Sturm sequences for nine atoms in a Kerr cavity with five excitations

A boson a and a spin 9/2 have H = Ua†²a² + δa†a + g(a†S⁻ + aS⁺), with a†a + Sᶻ = 1/2. Enclose the two lowest levels E₀ and E₁ for
  (a) U = 1, δ = 1, g = 1
  (b) U = 2, δ = 2, g = 3
  (c) U = −1, δ = −1, g = 3
  (d) U = 3, δ = 4, g = 1

Bounds are rounded outwards (lower ones down, upper ones up), and square roots are rounded up. Percentages come from the rounded numbers as printed, and are rounded up.

(a) In the states with k photons, for k = 0 to 5, H is tridiagonal, and the squared element from k to k + 1 is cₖ = g²(k + 1)(5 − k)(k + 5). The diagonal is d = (0, 1, 4, 9, 16, 25), and c = (25, 48, 63, 64, 45). With √c ≤ (5, 7, 8, 8, 6.8), Gershgorin gives E₀ ≥ −11. Gaussian elimination writes H − E as a sum of squares, weighted by the pivots q₀ = d₀ − E and qₖ₊₁ = dₖ₊₁ − E − cₖ/qₖ. By Sylvester's law of inertia, as many are negative as there are levels below E. They are exact fractions, shown rounded:
E | pivots (rounded) | levels below E
−8.2 | 8.20, 6.15, 4.40, 2.87, 1.91, 9.61 | 0
−8.1 | 8.10, 6.01, 4.12, 1.80, −11.42, 37.04 | 1
−1.7 | 1.70, −12.01, 9.70, 4.20, 2.48, 8.52 | 1
−1.6 | 1.60, −13.03, 9.29, 3.82, 0.82, −28.00 | 2
So −8.2 < E₀ < −8.1 and −1.7 < E₁ < −1.6. E₁ − E₀ is 6.5 to within 1.6%.

(b) The diagonal is d = (0, 2, 8, 18, 32, 50), and c = (225, 432, 567, 576, 405). With √c ≤ (15, 20.8, 23.9, 24, 20.2), Gershgorin gives E₀ ≥ −36.7.
E | pivots (rounded) | levels below E
−27.9 | 27.90, 21.84, 16.12, 10.72, 6.15, 12.08 | 0
−27.8 | 27.80, 21.71, 15.90, 10.14, 2.97, −58.59 | 1
−9.5 | 9.50, −12.18, 52.96, 16.79, 7.20, 3.25 | 1
−9.4 | 9.40, −12.54, 51.86, 16.47, 6.42, −3.68 | 2
So −27.9 < E₀ < −27.8 and −9.5 < E₁ < −9.4. E₁ − E₀ is 18.4 to within 0.6%.

(c) The diagonal is d = (0, −1, −4, −9, −16, −25), and c = (225, 432, 567, 576, 405). With √c ≤ (15, 20.8, 23.9, 24, 20.2), Gershgorin gives E₀ ≥ −60.2.
E | pivots (rounded) | levels below E
−51.8 | 51.80, 46.46, 38.50, 28.07, 15.28, 0.30 | 0
−51.7 | 51.70, 46.35, 38.38, 27.93, 15.07, −0.17 | 1
−33.6 | 33.60, 25.90, 12.92, −19.28, 47.48, 0.07 | 1
−33.5 | 33.50, 25.78, 12.75, −19.99, 46.32, −0.24 | 2
So −51.8 < E₀ < −51.7 and −33.6 < E₁ < −33.5. E₁ − E₀ is 18.2 to within 0.6%.

(d) The diagonal is d = (0, 4, 14, 30, 52, 80), and c = (25, 48, 63, 64, 45). With √c ≤ (5, 7, 8, 8, 6.8), Gershgorin gives E₀ ≥ −8.
E | pivots (rounded) | levels below E
−4.5 | 4.50, 2.94, 2.20, 5.84, 45.54, 83.51 | 0
−4.4 | 4.40, 2.72, 0.74, −50.60, 57.66, 83.62 | 1
3.9 | −3.90, 6.51, 2.73, 3.00, 26.75, 74.42 | 1
4 | −4.00, 6.25, 2.32, −1.16, 103.40, 75.56 | 2
So −4.5 < E₀ < −4.4 and 3.9 < E₁ < 4. E₁ − E₀ is 8.4 to within 1.2%.